Anticommuting sets for the Majorana–Hubbard model on a tree of eight sites

The γᵢ are Hermitian, with γᵢγⱼ + γⱼγᵢ = 2δᵢⱼ, and act on 16 states, of both fermion parities. A string is a Hermitian product such as iγ₁γ₂, and squares to 1. Enclose the lowest eigenvalue E₀ of
  (a) H = iγ₁γ₂ + 2iγ₂γ₃ + iγ₃γ₄ + 2iγ₃γ₅ + iγ₄γ₆ + iγ₅γ₇ + 2iγ₆γ₈ + γ₂γ₃γ₄γ₆ + 3γ₂γ₃γ₅γ₇ + γ₃γ₄γ₅γ₇
  (b) H = 2iγ₁γ₂ + iγ₂γ₃ + iγ₃γ₄ + iγ₃γ₅ + iγ₄γ₆ + iγ₅γ₇ + iγ₆γ₈ + 2γ₁γ₂γ₃γ₅

Bounds are rounded outwards (lower ones down, upper ones up). Percentages come from the rounded numbers as printed.

(a) Giving each term its own lowest eigenvalue, E₀ ≥ −15. These terms anticommute:
  iγ₁γ₂ with iγ₂γ₃, γ₂γ₃γ₄γ₆, γ₂γ₃γ₅γ₇
  iγ₂γ₃ with iγ₃γ₄, iγ₃γ₅, γ₃γ₄γ₅γ₇
  iγ₃γ₄ with iγ₃γ₅, iγ₄γ₆, γ₂γ₃γ₅γ₇
  iγ₃γ₅ with iγ₅γ₇, γ₂γ₃γ₄γ₆
  iγ₄γ₆ with iγ₆γ₈, γ₃γ₄γ₅γ₇
  iγ₆γ₈ with γ₂γ₃γ₄γ₆
  γ₂γ₃γ₅γ₇ with γ₃γ₄γ₅γ₇
A sum Σ aP of mutually anticommuting strings squares to Σ a², so it is at least −√(Σ a²). Splitting the terms into such groups,
  iγ₁γ₂ + γ₂γ₃γ₄γ₆ ≥ −√(1 + 1) = −√2
  2iγ₂γ₃ + iγ₃γ₄ + 2iγ₃γ₅ ≥ −√(4 + 1 + 4) = −3
  iγ₄γ₆ + 2iγ₆γ₈ ≥ −√(1 + 4) = −√5
  3γ₂γ₃γ₅γ₇ + γ₃γ₄γ₅γ₇ ≥ −√(9 + 1) = −√10
  iγ₅γ₇ ≥ −1
and E₀ ≥ −4 − √2 − √5 − √10 ≥ −10.8126.

Putting a = ⟨P⟩ gives Σ⟨P⟩² ≤ 1 on any such set. These inequalities can be added with weights, even where the sets overlap. The weighted sets
  7 × {iγ₂γ₃, iγ₃γ₄, iγ₃γ₅}
  3 × {iγ₃γ₅, iγ₅γ₇}
  5 × {iγ₁γ₂, γ₂γ₃γ₅γ₇}
  5 × {γ₂γ₃γ₅γ₇, γ₃γ₄γ₅γ₇}
  4 × {iγ₄γ₆, iγ₆γ₈}
  4 × {iγ₆γ₈, γ₂γ₃γ₄γ₆}
add up to 5⟨iγ₁γ₂⟩² + 7⟨iγ₂γ₃⟩² + 7⟨iγ₃γ₄⟩² + 10⟨iγ₃γ₅⟩² + 4⟨iγ₄γ₆⟩² + 3⟨iγ₅γ₇⟩² + 8⟨iγ₆γ₈⟩² + 4⟨γ₂γ₃γ₄γ₆⟩² + 10⟨γ₂γ₃γ₅γ₇⟩² + 5⟨γ₃γ₄γ₅γ₇⟩² ≤ 28. By Cauchy–Schwarz, with each squared coupling divided by its coefficient in that sum,
  ⟨H⟩² ≤ 28·(1/5 + 4/7 + 1/7 + 4/10 + 1/4 + 1/3 + 4/8 + 1/4 + 9/10 + 1/5) = 1574/15,
so E₀ ≥ −10.2437.

For an upper bound, start from the state with iγ₁γ₂ = iγ₃γ₅ = iγ₆γ₈ = −1, iγ₄γ₇ = 1. With c = cos θ and s = sin θ, U = exp(iθG/2) has U†PU = cP + i·sPG if P anticommutes with G. Apply U in turn for
  G = iγ₂γ₄, c₁ = 3/5, s₁ = 4/5
  G = iγ₃γ₇, c₂ = 3/5, s₂ = −4/5
  G = iγ₄γ₈, c₃ = 15/17, s₃ = 8/17
  G = γ₁γ₃γ₄γ₆, c₄ = 40/41, s₄ = −9/41
Only products of the fixed strings have nonzero means in the starting state, so ⟨iγ₁γ₂⟩ = −c₁c₄ + s₁s₂s₃s₄ = −9048/17425, ⟨iγ₂γ₃⟩ = s₁s₂c₄ + c₁s₃s₄ = −2392/3485, ⟨iγ₃γ₄⟩ = c₁s₂c₃ = −36/85, ⟨iγ₃γ₅⟩ = −c₂c₄ = −24/41, ⟨iγ₄γ₆⟩ = −s₃ = −8/17, ⟨iγ₅γ₇⟩ = s₂ = −4/5, ⟨iγ₆γ₈⟩ = −c₃c₄ = −600/697, ⟨γ₂γ₃γ₄γ₆⟩ = s₁s₂s₃c₄ + c₁s₄ = −1483/3485, ⟨γ₂γ₃γ₅γ₇⟩ = −s₁c₄ − c₁s₂s₃s₄ = −14464/17425, ⟨γ₃γ₄γ₅γ₇⟩ = −c₁c₃ = −9/17. This gives ⟨H⟩ = −9048/17425 + 2·(−2392/3485) − 36/85 + 2·(−24/41) − 8/17 − 4/5 + 2·(−600/697) − 1483/3485 + 3·(−14464/17425) − 9/17 ≤ −9.9236.

Hence −10.2437 ≤ E₀ ≤ −9.9236, a gap of 3.2% of the trial energy's depth below the spectrum's mean (at 0). Numerically (uncertified) E₀ ≈ −10.0196, so the lower bound has 70% of the slack. In the numerical ground state the sets have Σ⟨P⟩² ≈ 0.99, 1.00, 0.96, 0.98, 0.96, 0.93. Equality in the bound would need, among other things, ⟨iγ₃γ₅⟩ ≈ −0.55, ⟨γ₂γ₃γ₄γ₆⟩ ≈ −0.68 and ⟨iγ₁γ₂⟩ ≈ −0.55, where that state has −0.47, −0.54 and −0.44.

(b) Term by term, E₀ ≥ −10. These terms anticommute:
  iγ₁γ₂ with iγ₂γ₃
  iγ₂γ₃ with iγ₃γ₄, iγ₃γ₅
  iγ₃γ₄ with iγ₃γ₅, iγ₄γ₆, γ₁γ₂γ₃γ₅
  iγ₃γ₅ with iγ₅γ₇
  iγ₄γ₆ with iγ₆γ₈
  iγ₅γ₇ with γ₁γ₂γ₃γ₅
Grouping the terms,
  2iγ₁γ₂ + iγ₂γ₃ ≥ −√(4 + 1) = −√5
  iγ₃γ₄ + iγ₃γ₅ ≥ −√(1 + 1) = −√2
  2γ₁γ₂γ₃γ₅ + iγ₅γ₇ ≥ −√(4 + 1) = −√5
  iγ₄γ₆ + iγ₆γ₈ ≥ −√(1 + 1) = −√2
and E₀ ≥ −2√2 − 2√5 ≥ −7.3006.

The weighted sets
  7 × {iγ₁γ₂, iγ₂γ₃}
  4 × {iγ₂γ₃, iγ₃γ₄, iγ₃γ₅}
  2 × {iγ₃γ₄, γ₁γ₂γ₃γ₅}
  6 × {iγ₅γ₇, γ₁γ₂γ₃γ₅}
  5 × {iγ₄γ₆, iγ₆γ₈}
add up to 7⟨iγ₁γ₂⟩² + 11⟨iγ₂γ₃⟩² + 6⟨iγ₃γ₄⟩² + 4⟨iγ₃γ₅⟩² + 5⟨iγ₄γ₆⟩² + 6⟨iγ₅γ₇⟩² + 5⟨iγ₆γ₈⟩² + 8⟨γ₁γ₂γ₃γ₅⟩² ≤ 24. By Cauchy–Schwarz,
  ⟨H⟩² ≤ 24·(4/7 + 1/11 + 1/6 + 1/4 + 1/5 + 1/6 + 1/5 + 4/8) = 19826/385,
so E₀ ≥ −7.1761.

For an upper bound, start from the state with iγ₁γ₂ = iγ₃γ₄ = iγ₅γ₇ = iγ₆γ₈ = −1. Apply U in turn for
  G = iγ₄γ₅, c₁ = 3/5, s₁ = 4/5
  G = iγ₄γ₈, c₂ = 4/5, s₂ = 3/5
  G = iγ₁γ₃, c₃ = 24/25, s₃ = −7/25
Then ⟨iγ₁γ₂⟩ = −c₃ = −24/25, ⟨iγ₂γ₃⟩ = s₃ = −7/25, ⟨iγ₃γ₄⟩ = −c₁c₂c₃ = −288/625, ⟨iγ₃γ₅⟩ = −s₁c₃ = −96/125, ⟨iγ₄γ₆⟩ = −s₂ = −3/5, ⟨iγ₅γ₇⟩ = −c₁ = −3/5, ⟨iγ₆γ₈⟩ = −c₂ = −4/5, ⟨γ₁γ₂γ₃γ₅⟩ = −s₁ = −4/5. This gives ⟨H⟩ = 2·(−24/25) − 7/25 − 288/625 − 96/125 − 3/5 − 3/5 − 4/5 + 2·(−4/5) = −7.0288.

Hence −7.1761 ≤ E₀ ≤ −7.0288, a gap of 2.1% of the trial energy's depth below the spectrum's mean (at 0). Numerically E₀ ≈ −7.0776, so the lower bound has 67% of the slack. In the ground state the sets have Σ⟨P⟩² ≈ 1.00, 0.96, 0.94, 0.99, 0.99. Equality in the bound would need, among other things, ⟨iγ₃γ₄⟩ ≈ −0.56, ⟨iγ₄γ₆⟩ ≈ −0.67 and ⟨iγ₅γ₇⟩ ≈ −0.56, where that state has −0.45, −0.59 and −0.50.